How few T2′ squares a good lower bound needs

Example 1: methyl isocyanate, in the valence orbitals of 6-31G

Methyl isocyanate (C₂H₃NO, SMILES CN=C=O, with its heavy atoms numbered from the left). Its nuclei are fixed at these points, in Å:
C1 0.12 −1.751 0
N −0.302 −0.403 0
C3 0.004 0.742 0
O 0.09 1.899 0
H5 0.712 −1.974 0.891
H6 0.712 −1.974 −0.891
H7 −0.774 −2.375 0
We keep 22 electrons in 19 localized RHF/6-31G valence orbitals, freeze 8 core electrons and leave out everything beyond the span of the intrinsic atomic orbitals (built on a minimal ANO-RCC basis). Filled in Hartree–Fock: 1 = σ(C1–N), 2 = σ(C1–H5), 3 = σ(C1–H6), 4 = σ(C1–H7), 5 = σ(N–C3), 6 = π(N–C3), 7 = πz(N–C3), 8 = σ(C3–O), 9 = π(C3–O), 10 = πz(C3–O), 11 = sp(O). Empty: 12 = σ*(C1–N), 13 = σ*(C1–H5), 14 = σ*(C1–H6), 15 = σ*(C1–H7), 16 = σ*(N–C3), 17 = πz*(N–C3–O), 18 = π*(N–C3–O), 19 = σ*(C3–O).

H is the Hamiltonian in these orbitals, defined by its integrals rounded to doubles, and E₀ is its lowest singlet energy, in this finite basis and not the continuum. Energies are in millihartree, measured from the Hartree–Fock energy, rounded to −206.67661 hartree. Hartree–Fock means the solution that our iterations reach, which need not be the lowest. Bounds are proved, rounding errors included, and other numbers are only computed. The bounds are rounded outwards, and the windows between them come from the printed numbers, as do percentages. A solve can stop short of its optimum, usually by under 0.1 millihartree, so two solves of the same program can differ slightly.

A lower bound L comes from a semidefinite program that writes H − L as a sum of squares, plus terms that vanish at this electron number and spin. The P, Q and G conditions supply the squares O†O in which O is a sum of terms a_p a_q (P), of terms a†_p a†_q (Q), or of terms a†_p a_q and a constant (G). The T2′ condition supplies (C + u)†(C + u) + (C + v)(C + v)†, whose three-body parts cancel. Here C is a sum of cubic terms a†_p a_q a_r, and u and v are sums of single annihilators. We use the doublet part of T2′, in which C has spin ½ and is a sum of terms E_pq a_r, where E_pq = a†_p↑ a_q↑ + a†_p↓ a_q↓. The dual program minimizes the energy over one- and two-electron density matrices that give the vanishing terms a zero mean and no allowed square a negative one. No real state need have these relaxed density matrices. A square's mean is a quadratic form in its coefficients, so each condition says that this form's matrix has no negative eigenvalue. To write it, we normal-order the terms with respect to Hartree–Fock, and count distinct products of spin-orbital operators as orthonormal.

An upper bound comes from a trial state, for which we try two or more choices of orbitals and starting point, suggested by a rough solve with T2′, and keep the most promising. Apart from the bound, we compute the state's second-order perturbation correction, from a random sample of its terms if there are too many to sum.

A selected-CI trial state of about 1 million determinants in localized orbitals gives E₀ ≤ −254.9, and second-order perturbation theory would lower its energy by 0.34. P, Q and G give E₀ ≥ −323.2, so the window between the bounds is 68.3 wide.

With T2′ in full, E₀ ≥ −257.5, a window of 2.6. The certificate isn't unique, since a conserved quantity such as N̂ times an annihilator can be moved between C and u and v. We move all of those out of C, which makes its coefficients traceless. We count a doublet of squares as one, and call the sum of its squared coefficients its weight. The certificate then has 20 orthogonal T2′ squares that weigh over 1 millihartree, and their weights are 2900, 2100, 1800, 1600, 1400, 1200, 1200, 1100, 980, 970, 960, 880, 850, 780, 780, 490, 430, 400, 380 and 2.5. That count can be set by how many squares our solver starts with (one for each orbital and four more), and need not be what the optimum requires.

A solver that stores the squares themselves pays for each one, so we now limit their number, and leave P, Q and G unlimited. The problem is no longer convex, so these bounds are proved but may not be the best at each rank. Each new square starts from a lowest eigenvector of the whole T2′ matrix at the present relaxed density matrices, and then all the squares are optimized again. We try the ranks 1 to 6, 8, 10 and 13, and stop early if we have 98.5% of the gain of T2′ in full. Eigenvalues are in thousandths. We rotate the squares among themselves so that their u and v are concentrated on few orbitals, and show their largest coefficients, in √hartree, for annihilators of spin up and with the doublet's whole weight. We show them up to rank 6, and at the last rank. E(p,q) is E_pq.

Rank 1. The lowest eigenvalues beforehand are −32.9, −31.2, −31.2, −28.7 and −28.1.
Square 1 weighs 7200: v = 0.09 a1 + 0.06 a6 + …, u = 0.12 a12 − 0.08 a16 + 0.08 a19 + …, C = 0.31 E(1,12) a1 + 0.30 E(8,19) a11 − 0.28 E(5,5) a5 + …
This gives E₀ ≥ −300.5, a window of 45.6, and gains 22.7.

Rank 2. The lowest eigenvalues beforehand are −21.8, −20.2, −18.4, −17.8 and −17.7.
Square 1 weighs 6000: v = 0.12 a1 + 0.08 a10 − 0.07 a7 + …, u = 0.11 a17 − 0.07 a16 + …, C = −0.29 E(2,13) a2 − 0.29 E(12,12) a12 + 0.26 E(3,14) a3 + …
Square 2 weighs 5900: v = −0.05 a11 + 0.04 a1 + …, u = 0.13 a12 + 0.08 a19 − 0.04 a18 + …, C = 0.32 E(1,12) a1 + 0.25 E(8,19) a8 − 0.25 E(5,5) a5 + …
This gives E₀ ≥ −288.0, a window of 33.1, and gains 12.5.

Rank 3. The lowest eigenvalues beforehand are −14.4, −14.1, −13.0, −12.7 and −12.3.
Square 1 weighs 6300: v = −0.09 a7 + 0.07 a10 + 0.05 a5 + …, u = 0.12 a17 + 0.04 a19 + …, C = −0.41 E(3,3) a3 − 0.37 E(12,12) a12 − 0.31 E(4,15) a4 + …
Square 2 weighs 5500: v = −0.08 a5 + 0.07 a1 − 0.05 a11 + …, u = 0.17 a12 + 0.06 a19 + …, C = 0.26 E(8,19) a11 − 0.26 E(18,19) a9 + 0.25 E(8,19) a8 + …
Square 3 weighs 2800 and is led by σ*(N–C3): v = −0.94 a1 + …, u = 1.13 a16 + 0.36 a19 + …, C = 0.07 E(1,12) a12 + 0.06 E(7,5) a17 − 0.06 E(19,19) a16 + …
This gives E₀ ≥ −278.8, a window of 23.9, and gains 9.2.

Rank 4. The lowest eigenvalues beforehand are −12.5, −10.8, −9.9, −9.6 and −9.0.
Square 1 weighs 6000: v = 0.11 a7 − 0.06 a10 + …, u = −0.10 a17 + 0.04 a13 − 0.04 a19 + …, C = 0.41 E(3,3) a3 + 0.38 E(12,12) a12 + 0.35 E(11,19) a11 + …
Square 2 weighs 4900: v = 0.06 a7 − 0.05 a11 + …, u = 0.21 a12 − 0.10 a18 + …, C = 0.24 E(12,13) a2 + 0.23 E(12,15) a4 + 0.20 E(11,11) a19 + …
Square 3 weighs 2800 and is led by σ(N–C3): v = 1.14 a5 + …, u = −0.71 a19 − 0.70 a16 + …, C = 0.10 E(11,19) a11 + 0.07 E(19,19) a16 + 0.06 E(8,8) a16 + …
Square 4 weighs 2500 and is led by σ*(N–C3): v = −0.95 a1 − 0.21 a5 + …, u = 0.97 a16 − 0.33 a18 + …, C = 0.08 E(11,19) a11 + 0.07 E(1,12) a12 + 0.07 E(8,8) a19 + …
This gives E₀ ≥ −273.6, a window of 18.7, and gains 5.2.

Rank 5. The lowest eigenvalues beforehand are −9.2, −8.3, −7.7, −7.7 and −7.4.
Square 1 weighs 5500: v = −0.11 a7 + 0.05 a10 + …, u = 0.12 a17 − 0.04 a13 + 0.04 a19 + …, C = −0.40 E(3,3) a3 − 0.37 E(12,12) a12 − 0.33 E(11,19) a11 + …
Square 2 weighs 4500: v = −0.07 a2 + 0.05 a7 + …, u = 0.18 a12 + 0.07 a17 + 0.05 a16 + …, C = 0.26 E(12,13) a2 + 0.24 E(12,15) a4 − 0.23 E(3,3) a12 + …
Square 3 weighs 3400 and is led by σ(N–C3): v = 1.17 a5 + …, u = −0.97 a16 − 0.86 a19 + …, C = 0.09 E(11,19) a11 − 0.06 E(5,5) a16 + 0.06 E(19,19) a16 + …
Square 4 weighs 2100 and is led by σ(C1–N): v = 0.89 a1 + …, u = −0.76 a16 − 0.30 a17 + 0.26 a19 + 0.22 a18 + …, C = −0.10 E(11,19) a11 − 0.09 E(8,8) a19 − 0.07 E(1,12) a12 + …
Square 5 weighs 1500 and is led by π*(N–C3–O): v = −0.22 a2 + 0.17 a3 + …, u = 0.54 a18 + …, C = −0.14 E(9,19) a8 − 0.14 E(11,19) a11 − 0.11 E(9,9) a6 + …
This gives E₀ ≥ −270.7, a window of 15.8, and gains 2.9.

Rank 6. The lowest eigenvalues beforehand are −6.7, −6.2, −6.2, −5.7 and −5.5.
Square 1 weighs 4600: v = 0.05 a7 − 0.04 a3 + 0.04 a2 − 0.04 a10 + 0.04 a8 + …, C = 0.36 E(11,19) a11 + 0.36 E(12,12) a12 + 0.24 E(13,2) a13 + …
Square 2 weighs 4100: v = −0.08 a3 − 0.07 a2 + 0.07 a1 + …, u = 0.29 a12 + …, C = −0.25 E(3,3) a12 + 0.24 E(12,14) a3 − 0.23 E(8,8) a19 + …
Square 3 weighs 2900 and is led by σ*(N–C3): v = −0.82 a1 − 0.54 a5 − 0.26 a3 + …, u = 1.23 a16 + …, C = 0.08 E(8,8) a19 + 0.08 E(5,5) a16 − 0.06 E(11,11) a11 + …
Square 4 weighs 2800 and is led by σ*(C3–O): v = −1.01 a5 + 0.22 a1 + …, u = 1.09 a19 + 0.40 a16 + …, C = −0.12 E(11,19) a11 + 0.07 E(8,19) a8 + 0.06 E(19,8) a8 + …
Square 5 weighs 1500 and is led by π*(N–C3–O): v = −0.50 a2 − 0.39 a3 − 0.18 a4 + 0.16 a1 + …, u = 0.66 a18 + …, C = 0.11 E(11,11) a9 − 0.10 E(8,8) a6 − 0.09 E(9,9) a6 + …
Square 6 weighs 1400 and is led by πz*(N–C3–O): v = 0.35 a3 − 0.21 a7 − 0.20 a2 + …, u = 0.71 a17 + …, C = 0.12 E(1,1) a7 − 0.11 E(8,8) a7 + 0.11 E(11,11) a10 + …
This gives E₀ ≥ −267.5, a window of 12.6, and gains 3.2.

Rank 8. The lowest eigenvalues beforehand are −4.6, −4.6, −4.4, −4.2 and −4.1.
This gives E₀ ≥ −261.6, a window of 6.7, and gains 5.9.

Rank 10. The lowest eigenvalues beforehand are −2.2, −2.2, −2.0, −1.8 and −1.6.
This gives E₀ ≥ −259.6, a window of 4.7, and gains 2.0.

Rank 13. The lowest eigenvalues beforehand are −1.5, −1.4, −1.0, −1.0 and −0.8.
Square 1 weighs 2500 and is led by σ*(N–C3): v = −0.50 a11 + …, u = 1.36 a16 + 0.28 a19 + …, C = 0.09 E(5,5) a16 + 0.05 E(19,19) a19 + 0.05 E(1,1) a6 + …
Square 2 weighs 1900 and is led by σ*(C3–O): v = 0.38 a9 − 0.29 a5 + 0.25 a6 + …, u = 1.16 a19 + …, C = 0.10 E(11,11) a11 + 0.09 E(8,8) a19 + 0.04 E(19,8) a8 + …
Square 3 weighs 1900 and is led by σ(C3–O): v = 1.25 a8 + 0.29 a11 + …, C = 0.09 E(10,10) a19 + 0.09 E(18,9) a19 + 0.09 E(17,10) a19 + …
Square 4 weighs 1800 and is led by σ*(C1–H7): v = −0.59 a4 − 0.39 a2 − 0.30 a3 + …, u = 1.02 a15 + …, C = 0.13 E(4,4) a15 − 0.10 E(15,4) a15 + 0.07 E(15,4) a4 + …
Square 5 weighs 1600 and is led by σ(N–C3): v = 1.14 a5 + …, u = −0.28 a19 + …, C = −0.07 E(5,5) a5 − 0.06 E(17,7) a16 + 0.06 E(8,8) a16 + …
Square 6 weighs 1600 and is led by σ*(C1–H6): v = 0.57 a3 + …, u = 1.06 a14 + …, C = 0.13 E(3,3) a14 + 0.08 E(14,3) a3 − 0.06 E(14,14) a3 + …
Square 7 weighs 1600 and is led by σ*(C1–H5): v = −0.49 a2 − 0.24 a3 + …, u = 1.04 a13 + …, C = 0.16 E(2,2) a13 − 0.11 E(13,2) a13 − 0.09 E(2,2) a2 + …
Square 8 weighs 1600: v = 0.12 a9 − 0.11 a3 − 0.10 a4 − 0.07 a2 + 0.04 a6 + …, C = −0.21 E(4,4) a12 − 0.19 E(3,3) a12 − 0.19 E(15,15) a12 + …
Square 9 weighs 1400 and is led by σ*(C1–N): u = 1.01 a12 + …, C = 0.08 E(3,3) a1 + 0.08 E(1,1) a12 + 0.08 E(14,14) a1 + …
Square 10 weighs 1300 and is led by σ(C1–N): v = 0.92 a1 + …, C = −0.11 E(14,14) a12 − 0.11 E(3,3) a12 − 0.11 E(2,2) a12 + …
Square 11 weighs 1200 and is led by π*(N–C3–O): v = −0.23 a6 − 0.21 a9 + …, u = 0.76 a18 + …, C = 0.16 E(11,11) a9 + 0.13 E(9,9) a9 + 0.12 E(10,10) a9 + …
Square 12 weighs 1200 and is led by πz*(N–C3–O): u = 0.79 a17 + …, C = 0.16 E(11,11) a10 + 0.14 E(10,10) a10 + 0.12 E(9,9) a10 + …
Square 13 weighs 510 and is led by πz(C3–O): v = 0.47 a10 + 0.40 a7 + …, C = −0.06 E(8,8) a10 − 0.06 E(19,19) a10 + 0.05 E(17,17) a17 + …
This gives E₀ ≥ −258.4, a window of 3.5, and gains 1.2.

Of the 65.7 that T2′ can gain, rank 1 gets 35%, rank 4 gets 75% and rank 8 gets 94%.

Example 2: oxaziridine, in STO-3G

The definitions and methods carry over from above, with every symbol now referring to this example.

Oxaziridine (CH₃NO, SMILES C1NO1). Its nuclei are fixed at these points, in Å:
C −0.018 −0.264 0.716
N 0.162 −0.477 −0.667
O −0.029 0.824 −0.127
H4 0.868 −0.382 1.333
H5 −0.961 −0.522 1.196
H6 −0.7 −0.763 −1.141
We keep 18 electrons in 15 localized RHF/STO-3G orbitals, and freeze 6 core electrons. Filled in Hartree–Fock: 1 = σ(C–N), 2 = σ(C–O), 3 = σ(C–H4), 4 = σ(C–H5), 5 = sp(N), 6 = σ(N–O), 7 = σ(N–H6), 8 = s(O), 9 = p(O). Empty: 10 = σ*(C–N), 11 = σ*(C–O), 12 = σ*(C–H4), 13 = σ*(C–H5), 14 = σ*(N–O), 15 = σ*(N–H6).

Energies are in millihartree, measured from the Hartree–Fock energy, rounded to −166.63822 hartree.

A selected-CI trial state of about 1 million determinants in localized orbitals gives E₀ ≤ −187.1, and second-order perturbation theory would lower its energy by 0.02. P, Q and G give E₀ ≥ −238.6, so the window between the bounds is 51.5 wide.

With T2′ in full, E₀ ≥ −188.9, a window of 1.8. The certificate then has 15 orthogonal T2′ squares that weigh over 1 millihartree, and their weights are 2400, 1600, 1400, 1200, 1100, 1100, 980, 930, 830, 810, 750, 610, 560, 490 and 250.

Rank 1. The lowest eigenvalues beforehand are −27.5, −27.2, −26.2, −25.1 and −24.4.
Square 1 weighs 2400 and is led by σ(C–N): v = 0.88 a1 + 0.23 a2 + …, u = −0.63 a10 − 0.27 a11 + …, C = −0.18 E(5,5) a5 + 0.14 E(3,3) a12 − 0.13 E(7,5) a5 + …
This gives E₀ ≥ −222.8, a window of 35.7, and gains 15.8.

Rank 2. The lowest eigenvalues beforehand are −21.0, −19.5, −18.9, −17.4 and −16.4.
Square 1 weighs 5400: v = 0.11 a6 + 0.08 a2 + …, u = 0.14 a14 + 0.08 a11 − 0.06 a13 + …, C = 0.48 E(13,13) a4 + 0.48 E(4,4) a4 − 0.36 E(8,8) a8 + …
Square 2 weighs 2200 and is led by σ(C–N): v = 0.89 a1 + 0.26 a6 + 0.20 a2 + …, u = −0.75 a10 − 0.25 a11 + …, C = −0.12 E(5,5) a5 − 0.11 E(4,4) a4 − 0.09 E(7,5) a5 + …
This gives E₀ ≥ −209.7, a window of 22.6, and gains 13.1.

Rank 3. The lowest eigenvalues beforehand are −14.9, −13.9, −13.2, −12.6 and −11.7.
Square 1 weighs 5200: v = 0.09 a6 − 0.06 a4 + …, u = 0.14 a14 − 0.07 a13 + 0.05 a11 + …, C = 0.41 E(4,4) a4 − 0.38 E(8,8) a8 + 0.36 E(13,13) a4 + …
Square 2 weighs 2200 and is led by σ(C–N): v = 0.94 a1 + 0.27 a6 + …, u = −0.72 a10 − 0.25 a11 + …, C = −0.14 E(4,4) a4 − 0.14 E(5,5) a5 − 0.09 E(7,5) a5 + …
Square 3 weighs 2000 and is led by σ(C–H4): v = 0.87 a3 + 0.37 a4 + …, u = −0.79 a12 + 0.31 a13 + …, C = −0.09 E(3,3) a12 + 0.09 E(12,3) a12 − 0.08 E(12,12) a3 + …
This gives E₀ ≥ −202.8, a window of 15.7, and gains 6.9.

Rank 4. The lowest eigenvalues beforehand are −9.4, −8.8, −8.1, −7.9 and −7.1.
Square 1 weighs 4600: v = 0.10 a6 − 0.05 a4 + …, u = 0.13 a14 − 0.06 a13 − 0.03 a12 + …, C = −0.32 E(8,8) a8 − 0.32 E(13,13) a12 + 0.30 E(4,4) a4 + …
Square 2 weighs 2400 and is led by σ(C–N): v = 0.89 a1 + 0.40 a6 + 0.24 a5 + 0.24 a2 + …, u = 0.76 a11 + …, C = −0.15 E(8,8) a2 − 0.13 E(8,2) a8 + 0.12 E(8,6) a6 + …
Square 3 weighs 2200 and is led by σ*(C–H4): v = −0.72 a3 − 0.51 a4 + …, u = 0.76 a12 − 0.56 a13 + …, C = 0.15 E(12,13) a4 + 0.12 E(3,3) a12 + 0.12 E(12,12) a4 + …
Square 4 weighs 2000 and is led by σ*(C–N): v = 0.77 a7 + 0.38 a5 + …, u = 0.85 a10 + 0.22 a11 + …, C = −0.10 E(15,1) a15 + 0.10 E(10,15) a7 − 0.09 E(15,15) a1 + …
This gives E₀ ≥ −198.2, a window of 11.1, and gains 4.6.

Rank 5. The lowest eigenvalues beforehand are −5.7, −5.3, −5.2, −4.8 and −4.6.
Square 1 weighs 3800: v = −0.08 a4 + 0.06 a6 + 0.05 a2 + …, u = 0.12 a14 − 0.05 a13 + …, C = 0.31 E(6,14) a6 − 0.31 E(8,8) a8 − 0.28 E(8,11) a8 + …
Square 2 weighs 2600 and is led by σ*(C–O): v = 0.83 a1 + 0.48 a6 + 0.42 a2 + 0.24 a5 + …, u = 0.84 a11 + …, C = 0.14 E(8,6) a8 − 0.13 E(8,8) a2 + 0.13 E(8,6) a6 + …
Square 3 weighs 2200 and is led by σ*(C–H4): v = −0.66 a3 − 0.55 a4 − 0.21 a1 + …, u = 0.79 a12 − 0.55 a13 + …, C = 0.14 E(12,13) a4 + 0.12 E(3,3) a12 − 0.11 E(12,3) a12 + …
Square 4 weighs 2000 and is led by σ*(N–H6): v = −0.85 a7 + …, u = 0.92 a15 + …, C = 0.16 E(7,7) a15 − 0.11 E(15,7) a15 − 0.09 E(7,15) a7 + …
Square 5 weighs 1800 and is led by σ*(C–N): v = −0.60 a2 + 0.34 a5 + 0.22 a7 − 0.19 a8 + …, u = 0.85 a10 + …, C = −0.10 E(14,14) a14 − 0.09 E(5,5) a1 + 0.08 E(13,13) a1 + …
This gives E₀ ≥ −195.0, a window of 7.9, and gains 3.2.

Rank 6. The lowest eigenvalues beforehand are −4.3, −3.8, −3.6, −3.1 and −2.9.
Square 1 weighs 3200: v = 0.13 a6 − 0.06 a4 − 0.05 a8 + …, u = −0.07 a13 − 0.04 a12 + …, C = −0.31 E(8,11) a8 − 0.30 E(13,13) a13 − 0.26 E(13,13) a12 + …
Square 2 weighs 2400 and is led by σ*(C–O): v = 0.70 a2 + 0.56 a6 + 0.51 a1 + 0.32 a8 + …, u = 0.86 a11 + …, C = 0.12 E(6,14) a8 − 0.12 E(9,9) a2 − 0.11 E(8,8) a2 + …
Square 3 weighs 2200 and is led by σ*(C–H4): v = −0.67 a3 − 0.50 a4 − 0.24 a2 + …, u = 0.83 a12 − 0.54 a13 + …, C = 0.12 E(12,13) a4 + 0.12 E(3,3) a12 − 0.12 E(12,3) a12 + …
Square 4 weighs 2100 and is led by σ*(N–H6): v = −0.88 a7 − 0.23 a5 + …, u = 0.95 a15 + …, C = 0.16 E(7,7) a15 − 0.11 E(15,7) a15 − 0.08 E(7,15) a7 + …
Square 5 weighs 1600 and is led by σ*(C–N): v = 0.31 a5 − 0.27 a4 − 0.26 a1 + 0.25 a8 + …, u = 0.89 a10 + …, C = −0.11 E(5,5) a1 − 0.10 E(13,13) a12 + 0.08 E(4,4) a1 + …
Square 6 weighs 1600 and is led by σ*(N–O): v = −0.56 a1 − 0.35 a5 + 0.32 a2 + 0.27 a8 + …, u = 0.73 a14 + …, C = 0.16 E(8,8) a8 − 0.14 E(8,6) a8 − 0.12 E(8,8) a6 + …
This gives E₀ ≥ −193.1, a window of 6.0, and gains 1.9.

Rank 8. The lowest eigenvalues beforehand are −2.9, −2.8, −2.6, −2.1 and −1.7.
This gives E₀ ≥ −190.3, a window of 3.2, and gains 2.8.

Rank 10. The lowest eigenvalues beforehand are −1.3, −1.1, −0.9, −0.9 and −0.7.
Square 1 weighs 1900 and is led by σ*(C–H5): v = −0.81 a3 + …, u = 1.01 a13 + …, C = 0.12 E(4,4) a13 + 0.07 E(13,4) a4 − 0.06 E(3,12) a3 + …
Square 2 weighs 1800 and is led by σ*(N–H6): v = −0.79 a7 + 0.21 a9 + …, u = 0.91 a15 + …, C = 0.16 E(7,7) a15 − 0.09 E(15,7) a15 + 0.06 E(5,5) a7 + …
Square 3 weighs 1500 and is led by σ(N–O): v = 0.78 a6 + 0.17 a5 + 0.16 a1 + …, u = 0.16 a14 + …, C = 0.17 E(9,9) a14 + 0.15 E(8,8) a14 − 0.14 E(5,5) a14 + …
Square 4 weighs 1400 and is led by σ*(C–H4): u = 1.05 a12 + …, C = 0.20 E(3,3) a12 − 0.09 E(12,3) a12 − 0.08 E(12,12) a3 + …
Square 5 weighs 1400 and is led by σ*(N–O): v = 0.55 a8 − 0.27 a7 − 0.24 a5 + 0.16 a6 + …, u = 0.73 a14 + …, C = 0.17 E(8,8) a8 − 0.14 E(8,6) a8 − 0.13 E(8,8) a6 + …
Square 6 weighs 1400 and is led by σ*(C–O): v = 0.45 a8 + 0.21 a5 + 0.18 a9 + …, u = 0.88 a11 + …, C = 0.15 E(8,8) a8 − 0.10 E(8,8) a2 − 0.10 E(9,9) a2 + …
Square 7 weighs 1300 and is led by σ*(C–N): v = 0.36 a7 + 0.26 a8 + 0.26 a5 + …, u = 0.89 a10 + …, C = −0.10 E(5,5) a1 + 0.07 E(10,1) a1 + 0.06 E(4,4) a1 + …
Square 8 weighs 1300 and is led by σ(C–O): v = 0.93 a2 + 0.29 a8 + 0.23 a6 + …, C = 0.16 E(8,8) a11 + 0.11 E(9,9) a11 − 0.10 E(13,13) a11 + …
Square 9 weighs 1200 and is led by σ(C–N): v = 0.88 a1 + 0.26 a6 + 0.20 a5 + …, C = 0.12 E(5,5) a10 + 0.10 E(7,7) a10 + 0.10 E(15,15) a10 + …
Square 10 weighs 1100 and is led by σ(C–H5): v = 0.93 a4 + 0.26 a3 + …, C = −0.12 E(13,13) a4 − 0.06 E(4,13) a13 + 0.06 E(4,4) a13 + …
This gives E₀ ≥ −189.6, a window of 2.5, and gains 0.7.

Of the 49.7 that T2′ can gain, rank 1 gets 32%, rank 3 gets 72% and rank 6 gets 92%.